Density-matrix bounds for H₂SiF⁻ along its umbrella motion at Si, (6e, 6o)

The model geometry is Cs, with these bond lengths in Å: Si–F 1.71; each Si–H 1.57. Angles: H1–Si–H2 90°, H1–Si–F 99°. The three bonds of Si make equal angles θ with a plane through it, and are tilted rigidly, at fixed azimuths, to θ = 0°, 10°, 15°, 20°, 25°, 30° and 40°. At each point H is the Coulomb Hamiltonian of 6 electrons in the 6 natural orbitals of a ¹A′ CASSCF/cc-pVDZ solution, with 10 inner orbitals (8 a′, 2 a″) kept full. This finite model is defined by its integrals in double precision, and its lower bounds say nothing about the continuum.

Orbitals at 30° (Cs labels; main atomic weights; outer means beyond the valence shells):
1 (a′): σ(Si–F); F 2p 69%, Si 3p 17%
2 (a′): σ(Si–H); H 1s 53%, Si 3p 34%
3 (a″): σ(Si–H); H 1s 64%, Si 3p 34%
4 (a′): σ*(Si–H); H 1s 36%, Si 3p 29%, Si 3s 25%
5 (a″): σ*(Si–H); Si 3p 54%, H 1s 34%, non-valence 10%
6 (a′): partly outer

E(θ) is H's lowest singlet eigenvalue, in millihartree (mEh) from −389.546 hartree. The correlation energy will mean its depth below the restricted Hartree–Fock solution of H that is reached from Φ, the closed-shell determinant of these orbitals with most weight in that state. How do the lower bounds hold up along this path, and do MP2 or coupled cluster fall below them?

Energy bounds are rounded outwards (lower ones down, upper ones up), and MP2, CCSD and CCSD(T) energies towards E. The bounds' gaps, and the percentages that follow, come from the printed numbers, and are rounded up where marked ≤.

⟨H⟩ is linear in the one- and two-electron density matrices (the moments), so its minimum under conditions that every state obeys is a lower bound, here certified in interval arithmetic. The minimizing moments are called the optimum. With annihilators a, occupations n = a†a and their total N, ⟨B†B⟩ ≥ 0 for any linear combination B of monomials aa (D), a†a† (Q) or a†a (G). For aaa (T1) or a†aa (T2), the three-electron terms cancel in ⟨B†B + BB†⟩ ≥ 0. The moments are spin-invariant, and obey the sum rules ⟨X(N − 6)⟩ = ⟨XS_z⟩ = 0 for X = 1 or a†a.

Full CI gives the trial state Ψ (¹A′), which is numerically exact, so the gaps below are the lower bounds' own slack.
θ | natural occupations | weight of Φ | correlation energy | E ≤
0° | 1.98 1.98 1.96 0.04 0.02 0.01 | 0.96 | 52.3 | 53.123
10° | 1.98 1.97 1.97 0.04 0.02 0.01 | 0.96 | 51.8 | 19.827
15° | 1.98 1.98 1.97 0.03 0.02 0.01 | 0.97 | 49.1 | −4.418
20° | 1.99 1.98 1.98 0.03 0.02 0.01 | 0.97 | 46.8 | −24.757
25° | 1.99 1.98 1.98 0.03 0.02 0.01 | 0.97 | 45.2 | −38.560
30° | 1.99 1.98 1.98 0.02 0.02 0.01 | 0.97 | 44.6 | −44.366
40° | 1.99 1.98 1.97 0.03 0.02 0.01 | 0.97 | 46.6 | −27.650

Lower bounds, with each gap as a share of the correlation energy:
θ | DQ | DQG | DQG+T1 | DQG+T1+T2
0° | 21.7 (60%) | 51.508 (3.1%) | 52.930 (0.37%) | 53.114 (0.017%)
10° | −8.3 (54%) | 18.736 (2.1%) | 19.692 (0.26%) | 19.822 (0.0097%)
15° | −29.6 (51%) | −5.349 (1.9%) | −4.525 (0.22%) | −4.422 (0.0081%)
20° | −48.0 (50%) | −25.574 (1.7%) | −24.845 (0.19%) | −24.760 (0.0064%)
25° | −60.8 (49%) | −39.297 (1.6%) | −38.632 (0.16%) | −38.562 (≤ 0.0045%)
30° | −66.4 (49%) | −45.074 (1.6%) | −44.425 (0.13%) | −44.368 (≤ 0.0045%)
40° | −54.3 (57%) | −28.519 (1.9%) | −27.704 (0.12%) | −27.652 (≤ 0.0043%)
mean seconds | 0.04 | 0.06 | 0.1 | 0.5

Next is the DQG optimum, uncertified. An eigenvalue is the least value of a condition's mean square over B with coefficients of norm 1 (– if above −10⁻⁵).
θ | DQG gap | largest difference from Ψ's occupations | T1 eigenvalue | T2 eigenvalue | gap closed by T1
0° | 1.615 | 0.0014 | −0.0026 | −0.0043 | 88%
10° | 1.091 | 0.0013 | −0.0021 | −0.0051 | 88%
15° | 0.931 | 0.0012 | −0.0019 | −0.0047 | 89%
20° | 0.817 | 0.0012 | −0.0017 | −0.0037 | 89%
25° | 0.737 | 0.0012 | −0.0015 | −0.0027 | 90%
30° | 0.708 | 0.0014 | −0.0014 | −0.0023 | 92%
40° | 0.869 | 0.0013 | −0.0017 | −0.0029 | 94%

At 0°, where the DQG gap is largest in mEh, Ψ has the leading weights |222000⟩ 0.963, |220200⟩ 0.0088, |211110⟩ 0.0080 (digits are occupations of that point's natural orbitals, in order). The DQG optimum violates T2, for example on orbitals 4 [σ*(Si–F, Si–H)] and 6 [partly outer]. For B = a†₆↓a₆↑a₄↑ (braces are anticommutators), {B†, B} = n₄↑n₆↑(1−n₆↓) + (1−n₄↑)(1−n₆↑)n₆↓ = n₆↓ + n₄↑n₆↑ − n₄↑n₆↓ − n₆↑n₆↓ has the mean 0.0004 in Ψ, but −0.0011 in that optimum. Alone, this inequality gives E ≥ 51.633, closing 7.7% of the gap.

That optimum also violates T1, for example on orbitals 1 [σ(Si–F)], 2 [σ(Si–F, Si–H)], 3 [σ(Si–H)], 4 [σ*(Si–F, Si–H)] and 5 [σ*(Si–H)]. Take B₁ = a₄↑a₂↑a₁↑ and B₂ = a₅↑a₃↑a₁↑.
rounded mean of | Ψ | DQG
{B₁†, B₁} = n₁↑n₂↑n₄↑ + (1−n₁↑)(1−n₂↑)(1−n₄↑) = 1 − n₁↑ − n₂↑ − n₄↑ + n₁↑n₂↑ + n₁↑n₄↑ + n₂↑n₄↑ | 0.0114 | 0.0129
{B₂†, B₂} = n₁↑n₃↑n₅↑ + (1−n₁↑)(1−n₃↑)(1−n₅↑) | 0.0025 | 0.0005
{B₁†, B₂} = [n₁↑ + (1−n₁↑)]a†₂↑a†₄↑a₅↑a₃↑ = a†₂↑a†₄↑a₅↑a₃↑ | 0.0052 | 0.0048
In the last column the cross term's size exceeds the Cauchy–Schwarz limit √(0.0129×0.0005) = 0.0025. For B = B₁ − 2B₂, ⟨B†B + BB†⟩ = 0.0129 + 4×0.0005 − 4×0.0048 = −0.0043, against 0.0006 in Ψ. Alone, this 2×2 block gives E ≥ 51.598, closing 5.6% of the gap.

At 30°, Ψ has the leading weights |222000⟩ 0.973, |211110⟩ 0.0078, |220020⟩ 0.0037. The DQG optimum violates T2, for example on orbitals 2, 3 [σ(Si–H)] and 4, 5 [σ*(Si–H)]. Take B₁ = a†₂↓a₄↓a₃↑ and B₂ = a†₃↓a₅↓a₃↑.
rounded mean of | Ψ | DQG
{B₁†, B₁} = (1−n₂↓)n₃↑n₄↓ + n₂↓(1−n₃↑)(1−n₄↓) = n₂↓ − n₂↓n₃↑ − n₂↓n₄↓ + n₃↑n₄↓ | 0.00679 | 0.00784
{B₂†, B₂} = n₃↑(1−n₃↓)n₅↓ + (1−n₃↑)n₃↓(1−n₅↓) | 0.00446 | 0.00324
{B₁†, B₂} = −[n₃↑ + (1−n₃↑)]a†₃↓a†₄↓a₅↓a₂↓ = −a†₃↓a†₄↓a₅↓a₂↓ | 0.00506 | 0.00557
In the last column the cross term's size exceeds the Cauchy–Schwarz limit √(0.00784×0.00324) = 0.00504. For B = B₁ − 2B₂, ⟨B†B + BB†⟩ = 0.00784 + 4×0.00324 − 4×0.00557 = −0.00148, against 0.00439 in Ψ. Alone, this 2×2 block gives E ≥ −45.046, closing 4.0% of the gap.

That optimum also violates T1, for example on orbitals 3 [σ(Si–H)] and 4, 5 [σ*(Si–H)]. Take B₁ = a₄↓a₄↑a₃↑ and B₂ = a₅↓a₅↑a₃↑.
rounded mean of | Ψ | DQG
{B₁†, B₁} = n₃↑n₄↑n₄↓ + (1−n₃↑)(1−n₄↑)(1−n₄↓) = 1 − n₃↑ − n₄↑ − n₄↓ + n₃↑n₄↑ + n₃↑n₄↓ + n₄↑n₄↓ | 0.00709 | 0.00824
{B₂†, B₂} = n₃↑n₅↑n₅↓ + (1−n₃↑)(1−n₅↑)(1−n₅↓) | 0.00422 | 0.00315
{B₁†, B₂} = [n₃↑ + (1−n₃↑)]a†₄↑a†₄↓a₅↓a₅↑ = a†₄↑a†₄↓a₅↓a₅↑ | 0.00483 | 0.00537
In the last column the cross term's size exceeds the Cauchy–Schwarz limit √(0.00824×0.00315) = 0.00509. For B = 2B₁ − 3B₂, ⟨B†B + BB†⟩ = 4×0.00824 + 9×0.00315 − 12×0.00537 = −0.00313, against 0.00838 in Ψ. Alone, this 2×2 block gives E ≥ −45.070, closing 0.6% of the gap.

At 40°, Ψ has the leading weights |222000⟩ 0.970, |211110⟩ 0.0096, |220200⟩ 0.0058. The DQG optimum violates T2, for example on orbitals 2, 3 [σ(Si–H)] and 4, 5 [σ*(Si–H)]. Take B₁ = a†₂↓a₅↓a₃↑ and B₂ = a†₃↓a₄↓a₃↑.
rounded mean of | Ψ | DQG
{B₁†, B₁} = (1−n₂↓)n₃↑n₅↓ + n₂↓(1−n₃↑)(1−n₅↓) = n₂↓ − n₂↓n₃↑ − n₂↓n₅↓ + n₃↑n₅↓ | 0.0085 | 0.0107
{B₂†, B₂} = n₃↑(1−n₃↓)n₄↓ + (1−n₃↑)n₃↓(1−n₄↓) | 0.0053 | 0.0035
{B₁†, B₂} = −[n₃↑ + (1−n₃↑)]a†₃↓a†₅↓a₄↓a₂↓ = −a†₃↓a†₅↓a₄↓a₂↓ | −0.0063 | −0.0068
In the last column the cross term's size exceeds the Cauchy–Schwarz limit √(0.0107×0.0035) = 0.0061. For B = B₁ + 2B₂, ⟨B†B + BB†⟩ = 0.0107 + 4×0.0035 − 4×0.0068 = −0.0025, against 0.0045 in Ψ. Alone, this 2×2 block, the better of two tried, gives E ≥ −28.458, closing 7.0% of the gap.

MP2, CCSD (iterated from the CISD amplitudes) and CCSD(T) are floating-point values for the same H, on the restricted Hartree–Fock solution that Φ relaxes to. A ? means that the printed bounds do not decide. Unmarked values lie above E.
θ | HOMO–LUMO gap (hartree) | MP2 | CCSD | CCSD(T)
0° | 0.75 | 71.4 | 53.278 | 53.169
10° | 0.77 | 37.7 | 19.920 | 19.851
15° | 0.83 | 12.3 | −4.355 | −4.403
20° | 0.89 | −9.2 | −24.711 | −24.746
25° | 0.95 | −23.7 | −38.525 | −38.551
30° | 0.97 | −29.8 | −44.341 | −44.361
40° | 0.84 | −12.3 | −27.636 | −27.650 ?
None of the values shown falls below a lower bound.

One point's lower bound and another's upper bound enclose E(0°) − E(30°), which the trial energies put at 97.489.
conditions | at least | at most | width over that
DQG | 51.508 − (−44.366) = 95.874 | 53.123 − (−45.074) = 98.197 | 2.4%
DQG+T1 | 52.930 − (−44.366) = 97.296 | 53.123 − (−44.425) = 97.548 | 0.26%
DQG+T1+T2 | 53.114 − (−44.366) = 97.48 | 53.123 − (−44.368) = 97.491 | 0.011%
DQG proves that 30° is the lowest of these points in this orbital space, whereas DQ cannot rule out 20°, 25° or 40°.